Is there a gap in a four-state chain with the moves 11 ↔ 20, 21 ↔ 30 and 23 ↔ 32?

Each site of an infinite chain has the states |0⟩, |1⟩, |2⟩, |3⟩, and H = Σhᵢ, where hᵢ acts on 2 consecutive sites as 2P₁ + 3P₂ + P₃ + 2P₄, with orthogonal projectors on
P₁: 3|11⟩ − 2|20⟩
P₂: 2|21⟩ − |30⟩
P₃: 2|23⟩ + |32⟩
P₄: |22⟩
Bound Δ, the infimum of the positive spectrum over all finite defects and domain walls between zero-energy states.

All bounds are rounded outwards (lower ones down, upper ones up). The percentage width comes from the printed bounds.

The moves conserve the count N(1) + 2N(2) + 3N(3). Up to period 3, the repeating patterns on which no term acts are 0, 3, 01, 13, 001, 031 and 133.

Upper bounds. H maps a finite defect in such patterns only to other shapes and positions of it, and any positive level among these is at least Δ. A search of hundreds of defects for low levels gave these examples:
- …000 22 000…, …000 211 000… and …000 301 000… form a closed class, which stays in place. On it 65H = [[170,−60,0], [−60,246,−78], [0,−78,39]]. Here the lowest level is at most 0.1606, a root of 65x³ − 455x² + 744x − 108.
- …000 23 000…, …000 32 000…, …000 221 000… and …000 311 000… form a closed class, which stays in place. On it 65H = [[91,26,−78,0], [26,53,0,−60], [−78,0,286,0], [0,−60,0,90]]. Here the lowest level is at most 0.03160, a root of 325x⁴ − 2600x³ + 5719x² − 3596x + 108.
- …000 222 000…, …000 2211 000…, …000 2301 000…, …000 3201 000…, …000 3111 000… and …000 312 000… form a closed class, which stays in place. On it 65H = [[300,−60,0,0,0,0], [−60,376,−78,0,0,0], [0,−78,91,26,0,0], [0,0,26,53,−60,0], [0,0,0,−60,180,−60], [0,0,0,0,−60,40]]. Here the lowest level is at most 0.0222479.

On 3 sites, h₁+h₂ splits the strings on which it acts into connected classes:
011 020 (and 3 more with this spectrum): [[18,−12], [−12,8]]/13, eigenvalues 0, 2
021 030 (and 4 more with this spectrum): [[12,−6], [−6,3]]/5, eigenvalues 0, 3
022 (and 1 more with this spectrum): 2
023 032 (and 1 more with this spectrum): [[4,2], [2,1]]/5, eigenvalues 0, 1
111 120 201: [[36,−12,−12], [−12,8,0], [−12,0,8]]/13, eigenvalues 0, 8/13, 44/13
211 220 301: [[246,−60,−78], [−60,170,0], [−78,0,39]]/65, characteristic polynomial 65x³ − 455x² + 744x − 108, eigenvalues 0.161, 2.26, 4.58
221 230 311 320: [[286,−78,0,0], [−78,91,0,26], [0,0,90,−60], [0,26,−60,53]]/65, characteristic polynomial 325x⁴ − 2600x³ + 5719x² − 3596x + 108, eigenvalues 0.0316, 1.03, 2.11, 4.83
222: 4
223 232 322: [[14,2,0], [2,5,2], [0,2,11]]/5, characteristic polynomial 25x³ − 150x² + 271x − 134, eigenvalues 0.805, 2.30, 2.90
231 321 330: [[4,2,0], [2,13,−6], [0,−6,3]]/5, characteristic polynomial x(25x² − 100x + 63), eigenvalues 0, (10 − √37)/5, (10 + √37)/5
233 323 332: [[4,2,0], [2,5,2], [0,2,1]]/5, eigenvalues 0, 3/5, 7/5

Lower bounds. Let εₘ be the least nonzero level of m consecutive terms with open ends. Terms more than 1 apart commute, so their products are ≥ 0, and ‖h‖ ≤ 3. Squaring the block and adding its translates, as Knabe did, then gives Δ ≥ (mεₘ − 3)/(m − 1), which no length below makes positive. More flexibly, a semidefinite program makes Σᵢⱼhᵢhⱼ/(m − |i − j|) − γΣhᵢ/m + Y⊗1 − 1⊗Y ≥ 0 on the block, where Y acts on the excited states of m − 1 terms, within each class of strings that they connect. Over all translates Y cancels and only distant products are missing, so H² ≥ γH and Δ ≥ γ.
m | largest matrix | εₘ ≥ | in the class of | unknowns in Y | γ | seconds
2 | 4 | 0.0315 | 221 | 4 | fails (≈ −1.0) | 0.03
3 | 7 | 0.0222 | 2211 | 45 | fails (≈ −0.080) | 0.08
4 | 14 | 0.0222 | 02211 | 338 | 0.0197 | 1
5 | 27 | 0.0222 | 002211 | 2218 | 0.0222477 | 7

What mattered at m = 4. Each version of that inequality is limited by a worst block state (uncertified), whose products at distance 0, 1, … add up to about the best γ, in units of its energy. With Y = 0 it has 24, 34, 30, 12% of its energy on successive terms (averaged over degenerate states), whereas Y forces equal shares.
version | % of its energy in the leading parts of h | products by distance | γ
Y = 0 | P₄: 47, P₂: 40, P₃: 13, the rest: <1 | 2.268, −2.963, ≈0, ≈0 | none
no products beyond distance 1 | P₂: 36, P₄: 28, P₁: 26, P₃: 10 | 2.257, −2.824 | none
full | P₂: 33, P₃: 26, P₄: 23, P₁: 18 | 2.0694, −2.3687, 0.3137, 0.0054 | 0.0197

So 0.0222477 ≤ Δ ≤ 0.0222479, a width of under 0.001% of the upper bound.